Ground-state phase diagram of the hard-core lattice gas on the body-centred tetragonal lattice

The infinite body-centred tetragonal lattice consists of the integer points (x, y, z) with all three coordinates even or all odd, with metric R² = x² + y² + 3z². Each site has an occupation n = 0 or 1, and H = Σ V nᵢnⱼ − Σ μ nᵢ, counting each pair once, with couplings labelled by symmetry class. No two particles may form a pair of class 1 or 2.

class | R² | example | pairs per site
1 | 4 | (0,0,0) to (2,0,0) | 2
2 | 5 | (0,0,0) to (1,1,1) | 4
4 | 12 | (0,0,0) to (0,0,2) | 1
5 | 13 | (0,0,0) to (3,1,1) | 8

Bound the ground-state energy per site, E₀, for all real V₄, V₅ and μ.

With spatial averages θ = ⟨n⟩ and P = ⟨nᵢnⱼ⟩, the energy per site is E = −μθ + V₄P₄ + 8V₅P₅. An inequality that holds in every state of a small cluster can be averaged over all the cluster's symmetry images. That makes it a linear constraint on these moments in any configuration, periodic or not. Below, a, b, c, … are the values on a cluster's sites, in order, and brackets give the classes of their pairs.

On the pair a (0,0,0), b (0,0,2) [in class 4], L₁ = ⟨b(1−a)⟩ = θ − P₄ ≥ 0.
On the tetrahedron a (0,0,0), b (2,0,0), c (1,−1,1), d (1,1,1) [all pairs excluded], only one particle fits, so L₂ = 1 − 4θ ≥ 0.
On a (−1,1,−1), b (1,1,−1), c (0,0,0), d (2,0,0), e (0,2,0), f (2,2,0), g (−1,1,1), k (1,1,1), add these lines, whose means follow the arrows:
  −(b + c + e + k) → −4θ
  ag + bk → 2P₄
  −(ad + af + dg + fg) → −4P₅
Over 21 allowed states the least sum is −1, so L₃ = 1 − 4θ + 2P₄ − 4P₅ ≥ 0.
On a (1,−1,−1), b (−1,1,−1), c (−2,−2,0), d (0,−2,0), e (−2,0,0), f (0,0,0), g (2,0,0), k (0,2,0), l (2,2,0), m (1,−1,1), o (−1,1,1), add:
  a + b + c + l + m + o → 6θ
  am + bo → 2P₄
  −(ac + ae + ak + al + bc + bd + bg + bl + cm + co + do + em + go + km + lm + lo) → −16P₅
  dg + ek − (cf + fl) → 0, in a further class 3, with R² = 8
Over 119 allowed states the least sum is 0, so L₄ = 3θ + P₄ − 8P₅ ≥ 0.
On a (1,−1,−1), b (−1,1,−1), c (1,1,−1), d (3,1,−1), e (1,3,−1), f (0,−2,0), g (2,−2,0), k (−2,0,0), l (0,0,0), m (2,0,0), o (4,0,0), p (−2,2,0), r (0,2,0), s (2,2,0), t (4,2,0), u (0,4,0), v (2,4,0), w (1,−1,1), β (−1,1,1), γ (1,1,1), ζ (3,1,1), η (1,3,1), add:
  4cγ + aw + bβ + dζ + eη → 8P₄
  −(ar + as + bm + bs + cf + cg + ck + co + cp + ct + cu + cv + dl + dr + el + em + fγ + gγ + kγ + lζ + lη + mβ + mη + oγ + pγ + rw + rζ + sw + sβ + tγ + uγ + vγ) → −32P₅
  fk + go + pu + tv − 2(ls + mr) → 0, in class 3
  fo + fp + gk + gt + ku + ov + pv + tu − (fs + gr + ks + lt + lv + mp + mu + or) → 0, in a further class 7, with R² = 20
Over 2,497 allowed states the least sum is −2, so L₅ = 1 + 4P₄ − 16P₅ ≥ 0.

These, with the obvious P₄ ≥ 0 and P₅ ≥ 0, enclose a polytope with 6 vertices. As E is linear, its least value at a vertex bounds E₀ from below.

vertex | k with Lₖ = 0 | θ | P₄ | P₅ | E
I | 1, 4 | 0 | 0 | 0 | 0
II | 1, 2, 3, 4, 5 | 1/4 | 1/4 | 1/8 | (V₄ + 4V₅ − μ)/4
III | 1, 2 | 1/4 | 1/4 | 0 | (V₄ − μ)/4
IV | 2, 3 | 1/4 | 0 | 0 | −μ/4
V | 4, 5 | 1/6 | 0 | 1/16 | (3V₅ − μ)/6
VI | 3, 5 | 3/16 | 0 | 1/16 | (8V₅ − 3μ)/16

Periodic structures realize these:
I: the empty lattice.
II: particles only where 3x − y ≡ 0 mod 8 (4-site cell, space group Immm).
III: particles only at (0,0,0), with periods (2,2,0), (2,−2,0), (0,0,2) (4-site cell, space group P4/mmm).
IV: particles only where x + y + z ≡ 0 mod 4 (4-site cell, space group I4/mmm).
V: particles only where x − 4y + z ≡ 0 mod 12 (6-site cell, space group P-1).
VI: particles only at (0,0,0), (3,1,1), (1,3,1), (−2,2,2), (1,1,3), (3,3,3), with periods (4,4,0), (4,−4,0), (4,0,4) (32-site cell, space group I4₁/amd).

As all 6 are realized, the bound is always exact. A realized vertex is a ground state wherever no adjacent vertex (in brackets) is lower:
I: V₄ + 4V₅ ≥ μ (II), V₄ ≥ μ (III), μ ≤ 0 (IV), 3V₅ ≥ μ (V).
II: μ ≥ V₄ + 4V₅ (I), V₅ ≤ 0 (III), V₄ + 4V₅ ≤ 0 (IV), μ ≥ 3V₄ + 6V₅ (V), μ ≥ 4V₄ + 8V₅ (VI).
III: μ ≥ V₄ (I), V₅ ≥ 0 (II), V₄ ≤ 0 (IV).
IV: μ ≥ 0 (I), V₄ + 4V₅ ≥ 0 (II), V₄ ≥ 0 (III), 8V₅ + μ ≥ 0 (VI).
V: μ ≥ 3V₅ (I), 3V₄ + 6V₅ ≥ μ (II), μ ≤ 0 (VI).
VI: 4V₄ + 8V₅ ≥ μ (II), 8V₅ + μ ≤ 0 (IV), μ ≥ 0 (V).

The last table starts from the box in which each moment has its own range, and admits the Lₖ by cluster size. It counts the region's vertices and those that a structure realizes. The searches whose results were kept took 1 s, with candidate clusters and inequalities already listed.

inequalities | vertices | realized | relative volume
none | 8 | 1 | 498
up to 2 sites | 6 | 1 | 249
up to 4 sites | 6 | 3 | 15.6
up to 8 sites | 5 | 4 | 1.95
up to 11 sites | 5 | 4 | 1.002
up to 22 sites | 6 | 6 | 1.000